30 spins with all-to-all anisotropic exchange: bounds from sums of squares

30 spins ½ in a fully symmetric state have ferromagnetic couplings along x and ferromagnetic ones along y, in a field (0, 0, 60). On the 31 states of S = 15, with [S_x, S_y] = iS_z,
H = −3 S_x² − 2 S_y² − 60 S_z.
Bound the lowest eigenvalue E.

Bounds are rounded outwards (lower ones down, upper ones up). Gaps and percentages come from the printed numbers, unless stated otherwise.

A coherent state along the unit vector n has ⟨S_x²⟩ = 217.5 n_x² + 7.5, so ⟨H⟩ = −652.5 n_x² − 435 n_y² − 900 n_z − 37.5. At n = (√0.5239, 0, 0.69), E ≤ −1000.344. At the unrounded minimum the curvatures of ⟨H⟩/S are 29.00 and 45.62, so harmonic fluctuations would lower its −1000.3448 by (√45.62 − √29.00)²/4, to −1000.8134 (uncertified). With m the projection on the unrounded best n, the states m = 14 and 13 lie 37.3 and 74.9 above m = 15, and |⟨15|H|13⟩| ≈ 5.98. Mixing m ≥ 13 gives E ≤ −1000.8412, m ≥ 11 gives E ≤ −1000.8818 and m ≥ 7 gives E ≤ −1000.8835.

Berezin–Lieb. H is an integral over coherent-state projectors, which resolve the identity, of a function found by S_x → 16 n_x and S_x² → 16·16.5 n_x² − 8. So E is at least that function's minimum on the sphere. The function is −792 n_x² − 528 n_y² − 960 n_z + 40. Adding 792 (n² − 1) and completing squares, E ≥ 40 − 792 − 480²/792 ≥ −1042.910.

Real squares. Adding 3 times the Casimir S_x² + S_y² + S_z² = 240 gives H + 720 = S_y² + 3 S_z² − 60 S_z. Completing each square, E ≥ −720 − 30²/3 ≥ −1020.000. Equality would need the sharp values S_y = 0 and S_z = 10, against ΔS_x ΔS_y ≥ |⟨S_z⟩|/2 = 5.

Complex squares are positive too, and bring in the commutators:
A = 0.0013 S_x + 0.036 iS_y, A†A = 0.00000169 S_x² + 0.001296 S_y² − 0.0000468 S_z,
B = 3.0013 S_z − 29.982, B†B = 9.00780169 S_z² − 179.9699532 S_z + 898.920324.
With 3.0013 times the Casimir,
H + 720.312 = 0.0013 S_x² + 1.0013 S_y² + 3.0013 S_z² − 60 S_z = A†A/0.0013 + B†B/3.0013 + r S_y² − 29.982²/3.0013,
where r = 1.0013 − 0.036²/0.0013 ≈ 0.0044 > 0. So E ≥ −720.312 − 29.982²/3.0013 ≥ −1019.823.

Diagonalization gives E ≤ −1000.883792, which is about 0.539 below the best coherent state's −1000.3448. Gaps are shares of that 0.539. The ground state's unrounded moments give ⟨A†A/0.0013⟩ ≈ 9.4, ⟨B†B/3.0013⟩ ≈ 9.5 and ⟨r S_y²⟩ ≈ 0.042. The harmonic estimate is too high by 13%. The best sums of squares of polynomials of degree d in the spin give these bounds, beside the (uncertified) moments of their dual solutions. Each row has its own certificate, which isn't printed, so d = 1 can beat the rounded squares above.
d | operators | E ≥ | gap | ⟨S_x²⟩ | ⟨S_y²⟩ | ⟨S_z²⟩ | ⟨S_z⟩ | time
1 | 4 | −1019.821514 | 3513% | 140.03 | 0.18 | 99.80 | 9.99 | 20 ms
2 | 9 | −1000.964726 | 15% | 121.56 | 9.54 | 108.90 | 10.29 | 70 ms
3 | 16 | −1000.889392 | 1.0% | 121.86 | 9.65 | 108.48 | 10.27 | 0.2 s
4 | 25 | −1000.883831 | 0.0072% | 121.87 | 9.62 | 108.50 | 10.27 | 0.5 s
exact | – | −1000.883793 | – | 121.87 | 9.62 | 108.51 | 10.27 | –

For other spins, with the linear terms multiplied by S/15, the energy, that scale and each method's gap are below. The row S = 15 uses the figures above, and the others unrounded ones.
S | E ≤ | scale | Berezin–Lieb | real squares | d = 1 | d = 2
7/2 | −59.582 | 0.277 | 4103% | 1444% | 1397% | 0.59%
15/2 | −256.856 | 0.249 | 8920% | 3770% | 3705% | 72%
15 | −1000.883 | 0.539 | 7797% | 3547% | 3513% | 15%
30 | −3951.513 | 1.17 | 6936% | 3278% | 3262% | 2.2%
60 | −15702.780 | 2.44 | 6553% | 3159% | 3151% | 0.59%